Gap at charge neutrality in the continuum model of graphene twisted by 1.5°, with a sublattice mass

Write wave vectors in the basis of two unit moiré reciprocal vectors, the second 60° anticlockwise of the first, so that G has integer entries and K = (1/3, 1/3). In one valley and in meV, layer 1 has 450 σ·p + 10 σz with p = k + G + K, and layer 2 has 450 σ·p + 15 σz with p = k + G − K. Tunnelling from 2 to 1 is T = Σ (110 σ·n) exp(iq·r), over q = (−1/3, −1/3), (2/3, −1/3), (−1/3, 2/3), where n is q's direction turned anticlockwise by 90°. Number the bands in order as …, −1, 1, …, continuing from the bare cones. Bound Δ = min E₁(k) − max E₋₁(k).

Bounds, including those on ‖W‖ and |k| below, are rounded outwards (lower ones down, upper ones up). Percentages and bounds on Δ come from the printed numbers.

T has two off-diagonal entries, each 110 times a sum of three phases. So W, which is all of H but the kinetic term, has ‖W‖ ≤ 3×110 + 15 = 345.

H has no lowest level, so a truncated matrix A gives no bound by itself. In the window |E| < 72, and for |k| ≤ 0.578, an omitted wave keeps a margin d = 450(|G ± K| − 0.578) − 345 − 72. If every d is positive, the omitted block of H − E has an inverse between ±1/d, even while W is being switched on. So by the Schur complement, with N states kept, bands −1 and 1 lie between levels N/2 and N/2 + 1 of A − R and the same levels of A + R, where R = Σ W|p⟩⟨p|W/d over the omitted states. A bound counts only if it falls inside the window. Where a coarse search puts the edges:

states | least d | E₋₁ at K′, in A | certified | E₁ at K′, in A | certified
24 | 450(√(7/3) − 0.578) − 417 ≈ 10 | −11.71 | not both in the window | 11.71 | not both in the window
48 | 450(√(13/3) − 0.578) − 417 ≈ 260 | −11.69 | [−12.4, −11.0] | 11.69 | [11.0, 12.4]
108 | 450(√(25/3) − 0.578) − 417 ≈ 622 | −11.697 | [−11.697, −11.696] | 11.697 | [11.696, 11.697]

In A, E₋₁ is too low with 24 states and too high with 48 states, and E₁ is too low with 48 states and too high with 24 states. Threefold rotations leave 1/3 of the zone, a polygon with corners Γ = (0, 0), M′ = (1/2, −1/2), M = (0, 1/2), K′ = (2/3, −1/3) and K = (1/3, 1/3).

k | bare cones | E₋₁ | E₁
Γ | −260, 260 | [−61.9, −61.8] | [61.8, 61.9]
M′ | −130, 130 | [−29.5, −29.4] | [29.4, 29.5]
K | 0, 0 | [−13.4, −13.3] | [13.3, 13.4]
K′ | 0, 0 | [−11.7, −11.6] | [11.6, 11.7]

A is affine in k. On a triangle, the top Ritz value of A + R in the centre's states up to band −1 is convex, and so greatest at a corner. Six triangles give E₋₁ ≤ 13.3:

corners | top Ritz value there
Γ, M, K | −16.0, −12.7, 12.3
Γ, (1/3, −1/6), (1/6, 1/6) | −50.6, −27.9, −28.0
Γ, M′, K′ | −16.2, −12.5, 13.3
(1/6, 1/6), (1/3, −1/6), K | −34.0, −15.4, 12.3
(1/3, −1/6), (1/2, 0), K | −13.2, −25.4, 10.3
(1/3, −1/6), K′, (1/2, 0) | −24.6, 1.9, −19.2

For E₁, add to A − R a large multiple of the projector on the centre's states up to band −1. By its rank, the least eigenvalue is still at most the level that bounds E₁. That is concave, and so least at a corner. Six triangles give E₁ ≥ −13.4:

corners | least eigenvalue there
Γ, M, K | 15.6, 12.6, −12.4
Γ, (1/3, −1/6), (1/6, 1/6) | 50.5, 27.8, 27.9
Γ, M′, K′ | 15.8, 12.4, −13.4
(1/6, 1/6), (1/3, −1/6), K | 34.0, 15.2, −12.4
(1/3, −1/6), (1/2, 0), K | 12.9, 25.3, −10.4
(1/3, −1/6), K′, (1/2, 0) | 24.5, −2.0, 19.2

Conversely, E₋₁ ≥ −11.69676 at K′ and E₁ ≤ 11.69676 there too, so Δ ≤ 23.39352. The slack is the distance to that, as a share of its size. Now bisect the worst cell repeatedly, each half keeping its parent's bound if that is better.

triangles | max E₋₁ ≤ | min E₁ ≥ | Δ ≥ | slack | time
6 + 6 | 13.3 | −13.4 | −26.7 | 214% | 0.2 s
24 + 24 | −3.6 | 3.6 | 7.2 | 69% | 0.8 s
100 + 100 | −11.69630 | 11.69630 | 23.39260 | 0.0039% | 3.6 s

So 23.39260 ≤ Δ ≤ 23.39352 meV. Discarding the cells whose bounds rule them out puts the maximum within 0.0023 of K′ and the minimum within 0.0023 of K′, up to symmetry.